Two electrons on a 3-sphere, between two solvable couplings

Two electrons on the surface of a 3-sphere in ℝ⁴ have H = −½(∇₁² + ∇₂²) + V, with V = 1/r along the chord r, for unit radius. For a radius of 1 bohr the energy is E hartree. E is the lowest level of symmetry ¹S, whose states are functions of r alone.

Bounds are rounded outwards (lower ones down, upper ones up), and λ's fraction of the way between the solvable couplings is rounded down. Relative errors come from the printed numbers.

Write the state as f(r) times the free state with orbital momenta 0 and 0. On f, H = K + V, and means ⟨…⟩ have the weight r²(4 − r²)^(1/2) on [0, 2]. Here Krᵏ = ¼k(k + 4) rᵏ − k(k + 1) rᵏ⁻². With V = λ/r and ε = E, f = Σcₖrᵏ needs k(k + 1)cₖ = λcₖ₋₁ + [¼(k − 2)(k + 2) − ε]cₖ₋₂, with c₀ = 1.

At λ = 0, f = 1 has ε = 0.

To end at degree 1 the series needs ε = 5/4, and then c₁ = (1/2)λ and c₂ = −5/24 + (1/12)λ². The largest zero of c₂, λ² = 5/2, λ ≈ 1.58114, gives the nodeless ground state f ≈ 1 + 0.7906r.

ε(λ) is concave, being a minimum of linear functions, and λ = 1 lies at least 0.63245 of the way from 0 to 1.58114, so ε ≥ 0.63245 × 5/4 ≥ 0.790. The two exact states, used as trial states, give the tangents 1 × 0.84883 ≤ 0.8489 and 5/4 − 0.58114 × 0.74562 ≤ 0.8167, whose slopes are their means of 1/r.

At λ = 1 itself, take ε = 0.5, the best from a scan, and stop at degree 1, working with exact coefficients and rounding only for display:
f ≈ 1 + 0.5r
(K + V − 0.5)f ≈ 0.3750r.
Both are positive, so Barta gives ε ≥ 0.5.

⟨Krᵏ⟩ = 0 and ⟨r⟩ = μ = (64/15)/π ≈ 1.358122 give ⟨r²⟩ = 2. So Barta's unrounded f has ⟨f²⟩ ≈ 2.8581, mean 0.5 + 0.309397 and variance 0.002677. The second level is 3 at λ = 0, and it rises with λ, so Temple subtracts 0.002677/(3 − 0.809397).

Against the estimate ε ≈ 0.80860883 from 14 powers:
method | ε | relative error
chord | ≥ 0.790 | 2.3%
series of degree 1 | ≥ 0.5 | 38%
Temple | ≥ 0.80817 | 0.054%
better tangent | ≤ 0.8167 | 1.0%
mean of Barta's f | ≤ 0.80940 | 0.098%
Hence 0.80817 ≤ E ≤ 0.80940.